Bounds from concavity in the Hubbard model with correlated hopping on a chain with four-rings, 8-rings and five sites per cell at n = 1

Spin-½ electrons move on an infinite one-dimensional lattice with sites A, B, C, D and E in each cell. Each cell's bonds, with the far end's cell offset in brackets, are of four types:
  α: B–C, D–E
  β: B–E, C–D
  γ: A–C(1), E–A(1)
  δ: B–D(1)
Coordination numbers are 2 for A, and 3 for B, C, D and E.

  H = Σ_bonds [−t T_ij + κ(X_ij + X_ji)] + Σ_sites U d_i,

with T_ij = Σ_σ (c†_iσ c_jσ + h.c.), n_i = n_i↑ + n_i↓, d_i = n_i↑ n_i↓ and X_ij = Σ_σ (c†_iσ c_jσ + h.c.) n_i,−σ. Here t = 1, κ = 0.2 and U = 12. There is n = 1 electron per site, and e is the ground-state energy per site. What do energy bounds at other values of U prove about w = ⟨∂H/∂U⟩ per site, in any ground state at U = 12?

Bounds on e and w are rounded outwards (lower ones down, upper ones up). Gaps come from the printed numbers.

Here w = 0.2⟨d_i on A⟩ + 0.4⟨d_i on B and D⟩ + 0.4⟨d_i on C and E⟩, averaged over equivalent terms. The ground state at U = 12 is a trial state at any other U, so e(U) ≤ e(12) + (U − 12)w. A lower bound at a larger U therefore limits w from below, and one at a smaller U from above.

Lower bounds come from Anderson's argument. In a symmetry-averaged state equivalent terms have equal means, so one cell of H − μ Σ n_i has the same mean as any cluster operator h with the same total coefficient for each type of term. That mean is at least the lowest level of h over all particle numbers, or the sum of these if several clusters share h. The equivalent sites are B ~ D and C ~ E. The coefficients are optimized on the sites A0 B1 C1 D1 (I) and B0 C0 E0 D1 (II), and then on A0 B0 B1 C1 D1 E1 A2 D2, in 4 s a point. Sites are named by position, so B1 is site B of cell 1. Upper bounds are from matrix-product states of bond dimension up to 56. The gap between the two is given relative to the energy that the upper bound gains over uncorrelated sites, filled at random so as to minimize just the on-site terms. These have energy 0.

At U = 12, with sites numbered from 1 as listed, the coefficients on four sites, at μ = 6.06, round to
  h on I = −1.34 T_23 − 1.34 T_34 − 2 T_13 + 0.47 X_23 + 0.34 X_32 + 0.47 X_43 + 0.34 X_34 + 0.4 X_13 + 0.4 X_31 + 12 d_1 + 0.68 d_2 + 0.68 d_4 + 23.16 d_3 − 6.06 n_1 − 0.73 n_2 − 0.73 n_4 − 11.89 n_3.
  h on II = −0.66 T_12 − 0.66 T_13 − T_14 − 0.07 X_12 + 0.06 X_21 − 0.07 X_13 + 0.06 X_31 + 0.13 X_14 + 0.27 X_41 + 20.8 d_1 + 1.84 d_4 + 0.42 d_2 + 0.42 d_3 − 9.63 n_1 − 1.03 n_4 − 0.12 n_2 − 0.11 n_3.
With 0, 1, 2, … electrons the lowest levels are about 0.00, −12.78, −18.86, −19.69, −20.242, −20.243, −20.13, −13.87, −2.30 on I; 0.00, −9.83, −11.03, −11.24, −11.310, −11.02, −10.63, −9.59, 1.70 on II. The proved minima give e ≥ [−20.2431 − 11.3104 + 6.06 × 5]/5 ≥ −0.251.

At U = 24, the coefficients on four sites, at μ = 11.59, round to
  h on I = −1.34 T_23 − 1.34 T_34 − 2 T_13 + 0.48 X_23 + 0.37 X_32 + 0.48 X_43 + 0.37 X_34 + 0.4 X_13 + 0.4 X_31 + 24 d_1 + 1.01 d_2 + 1.01 d_4 + 46.82 d_3 − 11.59 n_1 − 1.03 n_2 − 1.03 n_4 − 23.13 n_3.
  h on II = −0.66 T_12 − 0.66 T_13 − T_14 − 0.08 X_12 + 0.03 X_21 − 0.08 X_13 + 0.03 X_31 + 0.14 X_14 + 0.26 X_41 + 43.76 d_1 + 2.22 d_4 + 0.59 d_2 + 0.59 d_3 − 20.05 n_1 − 1.07 n_4 − 0.03 n_2 − 0.02 n_3.
The levels are about 0.00, −23.62, −35.17, −36.25, −37.184, −37.187, −37.13, −24.56, −0.72 on I; 0.00, −20.15, −21.29, −21.373, −21.371, −20.83, −20.21, −18.95, 4.82 on II. The proved minima give e ≥ [−37.1871 − 21.3727 + 11.59 × 5]/5 ≥ −0.122. A separate certificate, not shown, has less rounded coefficients, and its own minima over all particle numbers give −0.121.

The table's other lower bounds, including all those on 8 sites, come from separate certificates that are not shown. Unless stated otherwise, what follows uses the better lower bound in each row.
U | lower bound, 4 sites | lower bound, 8 sites | upper bound | gap
0 | −1.323 | −1.282 | – | –
3 | −0.776 | −0.701 | – | –
6 | −0.487 | −0.415 | −0.337 | 23%
9 | −0.336 | −0.286 | – | –
12 | −0.251 | −0.218 | −0.180 | 21%
18 | −0.164 | −0.147 | – | –
24 | −0.121 | −0.111 | −0.091 | 22%
36 | −0.080 | −0.074 | – | –
48 | −0.059 | −0.056 | – | –

The chords from U = 12 are:
  to 0: w ≤ (−0.180 + 1.282)/12 ≤ 0.092
  to 3: w ≤ (−0.180 + 0.701)/9 ≤ 0.058
  to 6: w ≤ (−0.180 + 0.415)/6 ≤ 0.040
  to 9: w ≤ (−0.180 + 0.286)/3 ≤ 0.036
  to 18: w ≥ (−0.147 + 0.180)/6 ≥ 0.005
  to 24: w ≥ (−0.111 + 0.180)/12 ≥ 0.005
  to 36: w ≥ (−0.074 + 0.180)/24 ≥ 0.004
  to 48: w ≥ (−0.056 + 0.180)/36 ≥ 0.003
So 0.005 ≤ w ≤ 0.036, from U = 24 and 9. The trial state has 0.014 (uncertified). With four sites the range is 0.004 to 0.052.

At U = 6 the best chords go to 12 and 3: w ≥ (−0.218 + 0.337)/6 ≥ 0.019 and w ≤ (−0.337 + 0.701)/3 ≤ 0.122, against 0.047 in the trial state.
At U = 24 the best chords go to 48 and 18: w ≥ (−0.056 + 0.091)/24 ≥ 0.001 and w ≤ (−0.091 + 0.147)/6 ≤ 0.010, against 0.004 in the trial state.
Thus w falls by at least 0.009 from U = 6 to 24. Concavity also fills in the table: e(15) is at least the average of −0.218 and −0.147, so at least −0.183, and at most −0.180 + 3 × (0.036) ≤ −0.072.